Three to six bosons with an exponential well: energy bounds

N bosons move in the three-dimensional continuum at zero total momentum, with H = Σpᵢ²/2m + Σv(rᵢⱼ) and
v(r) = −10 exp(−r).
Units are ħ = m = 1. Bound the ground-state energy E for N = 3 to 6, and decide which clusters are stable.

Bounds and ranges are rounded outwards (lower ends down, upper ends up), with pair levels rounded down, and ⟨h⟩ and its terms up. Percentages come from the printed numbers, and those after ≤ are rounded up.

Pair bounds. E is at least the number of pairs times the lowest level of h = −a∇² + v. Dropping each pair's overall motion gives a = 1/(N − 1); the Hall–Post identity Σ(pᵢ − pⱼ)² = NΣpᵢ² − (Σpᵢ)² drops nothing and gives a = 2/N. From above, exp(−Σrᵢⱼ²/2Ns) gives each pair ⟨h⟩ = 3a/4s + ⟨v⟩. Percentages are gaps to the best upper bound, relative to its size.

N = 3. With a = 0.5, E ≥ 3 × (−3.3121) = −9.9363 (17%); with a ≈ 0.6667, E ≥ 3 × (−2.8458) = −8.5374 (0.64%, 0.02 s). At s = 0.3, E ≤ 3 × (1.667 − 4.448) = −8.343; a function of Σrᵢⱼ² reaches −8.455.

N = 4. With a ≈ 0.3333, E ≥ 6 × (−3.950) = −23.700 (20%); with a = 0.5, E ≥ 6 × (−3.313) = −19.878 (0.75%, 0.01 s). At s = 0.229, E ≤ 6 × (1.638 − 4.895) = −19.542; a function of Σrᵢⱼ² reaches −19.676.

N = 5. With a = 0.25, E ≥ 10 × (−4.384) = −43.840 (20%); with a = 0.4, E ≥ 10 × (−3.667) = −36.670 (0.69%, 0.02 s). At s = 0.188, E ≤ 10 × (1.596 − 5.213) = −36.170; a function of Σrᵢⱼ² reaches −36.331.

N = 6. With a = 0.2, E ≥ 15 × (−4.707) = −70.605 (20%); with a ≈ 0.3333, E ≥ 15 × (−3.950) = −59.250 (0.63%, 0.01 s). At s = 0.16, E ≤ 15 × (1.563 − 5.468) = −58.575; a function of Σrᵢⱼ² reaches −58.756.

Upper bounds from sums of K Gaussians exp(−Σcᵢⱼrᵢⱼ²), symmetrized as needed:
system | K | E ≤ | gap to the best lower bound | time
N = 3 | 1 | −8.346 | 2.3% | 0.02 s
N = 3 | 4 | −8.483 | 0.64% | 0.1 s
N = 3 | 12 | −8.483 | 0.64% | 0.7 s
N = 3 | 32 | −8.483 | 0.64% | 3.0 s
N = 4 | 1 | −19.54 | 1.7% | 0.02 s
N = 4 | 4 | −19.73 | 0.75% | 0.4 s
N = 4 | 10 | −19.73 | 0.75% | 2.0 s
N = 4 | 24 | −19.73 | 0.75% | 10 s
N = 5 | 1 | −36.18 | 1.3% | 0.04 s
N = 5 | 2 | −36.42 | 0.69% | 1 s
N = 5 | 6 | −36.42 | 0.69% | 7.1 s
N = 5 | 14 | −36.42 | 0.69% | 38 s
N = 6 | 1 | −58.58 | 1.1% | 0.3 s
N = 6 | 2 | −58.88 | 0.63% | 13 s
N = 6 | 4 | −58.88 | 0.63% | 38 s
N = 6 | 7 | −58.88 | 0.63% | 99 s
Temple's inequality is not used, as it needs ⟨H²⟩, which for this potential and these states was not available in closed form.

Uncertified moments, in h's lowest level / in the last trial state:
N | ⟨T⟩ | rms r | R: probability of r < R
3 | 4.899 / 4.929 | 0.9865 / 0.9743 | 0.39: 0.102 / 0.097; 0.82: 0.496 / 0.491; 1.7: 0.952 / 0.960
4 | 9.631 / 9.706 | 0.8578 / 0.8450 | 0.34: 0.100 / 0.092; 0.72: 0.499 / 0.491; 1.5: 0.957 / 0.967
5 | 15.71 / 15.84 | 0.7734 / 0.7614 | 0.31: 0.101 / 0.092; 0.65: 0.497 / 0.488; 1.3: 0.947 / 0.959
6 | 23.05 / 23.25 | 0.7125 / 0.7014 | 0.28: 0.095 / 0.086; 0.6: 0.496 / 0.486; 1.2: 0.948 / 0.960
Dividing ⟨h⟩'s excess by h's even-parity gap bounds the chance that a pair is outside that level: (−2.82766 + 2.8458)/2.4633 ≤ 0.74% for N = 3, (−3.2883 + 3.313)/2.600 ≤ 0.95% for N = 4, (−3.6420 + 3.667)/2.654 ≤ 0.95% for N = 5 and (−3.9253 + 3.950)/2.673 ≤ 0.93% for N = 6.

Results. Two particles have energy in [−2.1825, −2.1824]. For N = 3, −8.5374 ≤ E ≤ −8.483: it is 6.300 to 6.355 below its lowest break-up threshold. For N = 4, −19.878 ≤ E ≤ −19.73: it is 11.19 to 11.40 below its lowest break-up threshold. For N = 5, −36.670 ≤ E ≤ −36.42: it is 16.54 to 16.94 below its lowest break-up threshold. For N = 6, −59.250 ≤ E ≤ −58.88: it is 22.21 to 22.83 below its lowest break-up threshold.